An entropy bound for a polygonal well

(a) A particle in the plane has H = −∇² + N (ħ²/2m = 1), where N = max[|−2x|, |−2y|, |x − 2y|]. Enclose its lowest energy E₀.
(b) As in (a), with N = max[|y − 4x|, |−2y|, |x − 2y|].
(c) As in (a), with N = max[|y − 6x|, |−2y|, |x − 2y|].

Bounds are rounded outwards (lower ones down, upper ones up). Percentage gaps come from the rounded numbers as printed.

(a) Cut the polygon N ≤ 1 into triangles from the origin, which come in opposite pairs. Half of the polygon's sides are
  −2x = 1 from (−1/2, 1/4) to (−1/2, −1/2): area 3/16, |∇N|² = 4
  −2y = 1 from (−1/2, −1/2) to (0, −1/2): area 1/8, |∇N|² = 4
  x − 2y = 1 from (0, −1/2) to (1/2, −1/4): area 1/8, |∇N|² = 5
So its area is A = 2(3/16 + 1/8 + 1/8) = 7/8, and |∇N|² has the mean μ = 2(3/4 + 1/2 + 5/8)/(7/8) = 30/7.

The logarithmic Sobolev inequality and Gibbs's principle give βE₀ ≥ 2 + ln(πβ/Z) for every β > 0, where Z = ∫exp(−βN) = 2A/β². The best β makes the right side 3. The logarithmic Sobolev bound is E₀ ≥ 3(π/(2eA))^(1/3) = 3(4π/(7e))^(1/3) > 2.612.

The state exp(−aN²/2) has the energy μa + √(π/(4a)). The best width of the trial state gives E₀ ≤ 3(πμ/16)^(1/3) = 3(15π/56)^(1/3) < 2.833.

So 2.612 ≤ E₀ ≤ 2.833, a gap of 7.8% of the upper bound. A grid gives about 2.68 (uncertified).

(b) Half of the polygon's sides are
  y − 4x = 1 from (−1/7, 3/7) to (−3/8, −1/2): area 13/112, |∇N|² = 17
  −2y = 1 from (−3/8, −1/2) to (0, −1/2): area 3/32, |∇N|² = 4
  x − 2y = 1 from (0, −1/2) to (1/7, −3/7): area 1/28, |∇N|² = 5
So its area is A = 2(13/112 + 3/32 + 1/28) = 55/112, and |∇N|² has the mean μ = 2(221/112 + 3/8 + 5/28)/(55/112) = 566/55.

The logarithmic Sobolev bound is E₀ ≥ 3(π/(2eA))^(1/3) = 3(56π/(55e))^(1/3) > 3.16.

The best width of the trial state gives E₀ ≤ 3(πμ/16)^(1/3) = 3(283π/440)^(1/3) < 3.80.

So 3.16 ≤ E₀ ≤ 3.80, a gap of 17% of the upper bound. A grid gives about 3.41 (uncertified).

(c) Half of the polygon's sides are
  y − 6x = 1 from (−1/11, 5/11) to (−1/4, −1/2): area 7/88, |∇N|² = 37
  −2y = 1 from (−1/4, −1/2) to (0, −1/2): area 1/16, |∇N|² = 4
  x − 2y = 1 from (0, −1/2) to (1/11, −5/11): area 1/44, |∇N|² = 5
So its area is A = 2(7/88 + 1/16 + 1/44) = 29/88, and |∇N|² has the mean μ = 2(259/88 + 1/4 + 5/44)/(29/88) = 582/29.

The logarithmic Sobolev bound is E₀ ≥ 3(π/(2eA))^(1/3) = 3(44π/(29e))^(1/3) > 3.61.

The best width of the trial state gives E₀ ≤ 3(πμ/16)^(1/3) = 3(291π/232)^(1/3) < 4.74.

So 3.61 ≤ E₀ ≤ 4.74, a gap of 24% of the upper bound. A grid gives about 4.11 (uncertified).